TM gap above band 1 of a square photonic crystal of round rods, with plane group p4

Light in the plane of an infinite crystal obeys −∇²E = (2πν)² εE, for the field perpendicular to the plane, where ν is 1 over the vacuum wavelength. The cell is spanned by perpendicular vectors of length 1. With centres in fractional coordinates, ε = 12 in a disc of radius 0.15 centred at (0, 0); ε = 12 in discs of radius 0.07 centred at (1/4, 0.3), (0.3, 3/4), (0.7, 1/4) and (3/4, 0.7); and ε = 1 elsewhere. Bound max ν₁(k) and min ν₂(k) over the Brillouin zone.

Bounds, including that on |k|, are rounded outwards (lower ones down, upper ones up). So are the percentages that bound gap/midgap, which come from the printed bounds on ν.

Wave vectors are listed in the reciprocal basis, so exp(2πi G·r) is periodic for integers G = (h, j), and |G|² = h² + j². The discs fill f = π×0.15² ≈ 0.07069 and 4×π×0.07² ≈ 0.06158 of the cell. So ε has mean 2.455 and Fourier coefficients 11 × Σ f F S, where F = 2J₁(x)/x at x = 2π|G| × radius, and S is the mean of exp(−2πi G·r) over the centres. These are the first few, with each entry calculated from unrounded values:

G | G² | x | F | S | coefficient
(1, 0) | 1 | 0.94, 0.44 | 0.893, 0.976 | 1, −0.155 | 0.592
(1, 1) | 2 | 1.33, 0.62 | 0.794, 0.952 | 1, 0 | 0.617
(2, 0) | 4 | 1.88, 0.88 | 0.617, 0.906 | 1, −0.905 | −0.076
(2, 1) | 5 | 2.11, 0.98 | 0.539, 0.884 | 1, −0.139 | 0.335
(1, 2) | 5 | 2.11, 0.98 | 0.539, 0.884 | 1, 0.448 | 0.687
(2, 2) | 8 | 2.67, 1.24 | 0.339, 0.819 | 1, 0.809 | 0.712
(3, 0) | 9 | 2.83, 1.32 | 0.283, 0.798 | 1, 0.405 | 0.439

Write [g] for a function's matrix in the kept plane waves. Ritz's method, with [ε], gives upper bounds. By Cauchy–Schwarz, multiplication by a positive g is at least the operator that is [1/g]⁻¹ on those waves and 0 on the rest. Apply that to g = c − ε, with a constant c > 12. The omitted waves then decouple and see ε = c. So replacing [ε] by c − [1/g]⁻¹ gives lower bounds, so long as each omitted wave has |k + G|² ≥ cν².

For example, at k = (1/2, 0) keep the two waves with |k + G|² = 0.25, the next having 1.25. The better standing wave puts 0.1323 + 0.0538 of its square in the discs, so its Ritz value is ν² ≈ 0.25/(0.1861×12 + 0.8139×1), and ν₁ ≤ 0.287. For ν = 0.235, c ≈ 22.63, and the replacement's larger eigenvalue is c − 1/(0.1861×0.094073 + 0.8139×0.046232) ≈ 4.493, at most |k|²/ν² ≈ 4.527. So ν₁ ≥ 0.235 there.

Symmetry and time reversal leave 1/4 of the zone, a triangle with corners Γ = (0, 0), M = (1/2, 1/2) and M′ = (1/2, −1/2). There |k| ≤ 0.70711, so c = (least omitted |G| − 0.70711)²/0.52², rounded down, serves up to ν = 0.52. Where a coarse search puts the edges:

waves | next G² | c | ν₁ at M | ν₂ at X = (1/2, 0) | time
13 | 5 | 8.64 | ≤ 0.332, no lower bound | ≤ 0.362, no lower bound | 4 ms
45 | 16 | 40.1 | [0.3148, 0.3216] | [0.342, 0.357] | 10 ms
137 | 45 | 133 | [0.32003, 0.32102] | [0.3531, 0.3548] | 40 ms
349 | 113 | 364 | [0.32071, 0.32094] | [0.35420, 0.35461] | 0.3 s

With 349 waves, the symmetry points and corners have:

k | vacuum ν² | ν₁ | ν₂
Γ | 0, 1 (×4) | [0.000, 0.001] | [0.478, 0.479]
X = (1/2, 0) | 1/4 (×2) | [0.268, 0.269] | [0.354, 0.355]
M | 1/2 (×4) | [0.320, 0.321] | [0.480, 0.482]

The quadratic form is convex in k. So on a triangle, the top Ritz value in the centre's lowest state is greatest at a corner, and bounds ν₁ from above. Five triangles give ν₁ ≤ 0.3723:

corners | its ν there
Γ, (1/4, 1/4), (1/2, 0) | 0.0377, 0.2189, 0.3075
Γ, (1/2, 0), (1/4, −1/4) | 0.0377, 0.3075, 0.2189
(1/4, −1/4), (1/2, 0), M′ | 0.2412, 0.2827, 0.3723
(1/4, 1/4), (1/2, 1/4), (1/2, 0) | 0.2336, 0.3100, 0.2824
(1/4, 1/4), M, (1/2, 1/4) | 0.2561, 0.3552, 0.3018

For ν₂, take the lower-bound form, replace it by its tangent in k at the centre, and add a large penalty, of rank one, on its own lowest state there. The least eigenvalue is then at most ν₂², and concave in k, so it's least at a corner. Five triangles give ν₂ ≥ 0.2973:

corners | its ν there
Γ, (1/4, 0), (1/4, −1/4) | 0.4685, 0.4288, 0.4188
Γ, M, (1/2, 0) | 0.4250, 0.3658, 0.2973
(1/4, −1/4), (1/2, −1/4), M′ | 0.3964, 0.3785, 0.4471
(1/4, −1/4), (1/2, 0), (1/2, −1/4) | 0.4119, 0.3209, 0.3730
(1/4, 0), (1/2, 0), (1/4, −1/4) | 0.4274, 0.3103, 0.4194

Now bisect the worst cell repeatedly, each half keeping its parent's bound if that is better.

triangles | max ν₁ ≤ | min ν₂ ≥ | gap/midgap ≥ | time
1 + 1 | 0.4209 | 0.2879 | not proved | 0.1 s
5 + 5 | 0.3723 | 0.2973 | not proved | 0.6 s
20 + 20 | 0.3212 | 0.3443 | 6.9% | 2.5 s
80 + 80 | 0.3210 | 0.3541 | 9.8% | 9.5 s

So 0.3210 < ν < 0.3541 has no TM mode. Conversely ν₁ ≥ 0.32071 at M and ν₂ ≤ 0.35461 at X = (1/2, 0), which encloses both edges and limits the ratio to 10.1%. Before rounding, the cutoff's uncertainty in those two levels makes up nearly all of the enclosures' combined width. Those two Ritz states hold 89% and 58% of their electric energy where ε = 12.

TE modes fill this gap: band 1 runs from 0 at Γ to above 0.519 at M.

With 145 waves and other sizes:

radius | max ν₁ | min ν₂
0.135, 0.055 | [0.343, 0.345] | [0.391, 0.395]
0.145, 0.065 | [0.327, 0.329] | [0.364, 0.368]
0.155, 0.075 | [0.312, 0.314] | [0.340, 0.343]
0.165, 0.085 | [0.299, 0.301] | [0.317, 0.320]

Raising ε anywhere lowers every frequency, so 0.329 < ν < 0.34 stays free of TM modes even if each radius errs independently by up to 0.005.